A two-dimensional donor in a magnetic field: moment bounds

In effective atomic units H = ½(p + A)² − 1/r in the continuum plane, with A_φ = 2r and no spin. Enclose E, the lowest level that goes as e^(imφ) with m = −4.

Bounds are rounded outwards (lower ones down, upper ones up). Gaps and percentages come from the printed numbers.

The radial potential is 8/r² − 1/r − 8 + 2r². Without the charge, the lowest radial function is g = r⁴ exp(−r²), at 2. Write E = 2 − b. Then b > 0, and dropping the r² term gives b ≤ 812/81.

The true radial function ψ is positive, so μⱼ = ∫rʲgψ dr are moments of a positive measure. Testing the equation against rʲg gives (b + 2j)μⱼ₊₁ = μⱼ + ½j(j + 8)μⱼ₋₁. From μ₀ = 1,
  μ₁ = 1/b
  μ₂ = (μ₁ + (9/2)μ₀)/(b + 2) = (2 + 9b)/[2b(2 + b)]
  μ₃ = (μ₂ + 10μ₁)/(b + 4) = (42 + 29b)/[2b(2 + b)(4 + b)]
  μ₄ = (μ₃ + (33/2)μ₂)/(b + 6) = (348 + 1312b + 297b²)/[4b(2 + b)(4 + b)(6 + b)]
  μ₅ = (μ₄ + 24μ₃)/(b + 8) = (12444 + 11680b + 1689b²)/[4b(2 + b)(4 + b)(6 + b)(8 + b)]
  μ₆ = (μ₅ + (65/2)μ₄)/(b + 10) = (205848 + 728220b + 243098b² + 19305b³)/[8b(2 + b)(4 + b)(6 + b)(8 + b)(10 + b)]

So every Hankel determinant of the moments is positive. Each is cleared of positive factors here, and solved within the interval left so far.
  μ₀μ₂ − μ₁²: −4 + 9b² > 0, so b ≥ 0.66666.
  μ₁μ₃ − μ₂²: 152 + 52b − 302b² − 81b³ > 0, so b ≤ 0.72519.
  3×3, from μ₀ to μ₄: 1056 − 1264b − 6704b² + 696b³ + 9138b⁴ + 4129b⁵ + 486b⁶ > 0, so b ≥ 0.69126.
  3×3, from μ₁ to μ₅: 1548864 + 2634240b − 1107440b² − 4637440b³ − 4320756b⁴ − 1692480b⁵ − 288205b⁶ − 17496b⁷ > 0, so b ≤ 0.69292.
  4×4, from μ₀ to μ₆: 1024386048 + 4349334528b + 1340990208b² − 15044618752b³ − 18917095808b⁴ + 4193828736b⁵ + 21189591648b⁶ + 16541295616b⁷ + 6463695348b⁸ + 1450088916b⁹ + 188770407b¹⁰ + 13227282b¹¹ + 384912b¹² > 0, so b ≥ 0.69207.

To illustrate, take b a little off the final result. At b = 0.68, μ₁ to μ₄ are 1.47059, 2.22783, 3.61831 and 6.04454, and the matrix from μ₀ has pivots 1.00, 0.0652 and −0.71. At b = 0.7, μ₁ to μ₅ are 1.42857, 2.19577, 3.50670, 5.93087 and 10.3554, and the matrix from μ₁ has pivots 1.43, 0.132 and −0.47. So both are excluded.

Exact root isolation continues this, with abs(b) taken at the last upper bound:
last moment | degree in b | b ≥ | b ≤ | gap/abs(b) | seconds
μ₂ | 2 | 0.6 | 10.1 | 14 | <0.001
μ₃ | 3 | 0.666 | 0.726 | 0.087 | 0.001
μ₄ | 6 | 0.691 | 0.726 | 0.051 | 0.003
μ₅ | 7 | 0.6912 | 0.6930 | 0.0026 | 0.003
μ₆ | 12 | 0.69207 | 0.69292 | 0.0012 | 0.007
μ₇ | 14 | 0.692078 | 0.692138 | 8.7e-5 | 0.008
μ₈ | 20 | 0.692109 | 0.692138 | 4.2e-5 | 0.01
μ₉ | 22 | 0.6921094 | 0.6921120 | 3.8e-6 | 0.02
μ₁₀ | 30 | 0.6921108 | 0.6921120 | 1.7e-6 | 0.04
μ₁₁ | 33 | 0.69211083 | 0.69211096 | 1.9e-7 | 0.04
So 1.30788904 ≤ E ≤ 1.30788917. First-order theory gives b ≈ √2·Γ(9/2)/Γ(5) ≈ 0.68541, which understates the binding by 0.97%.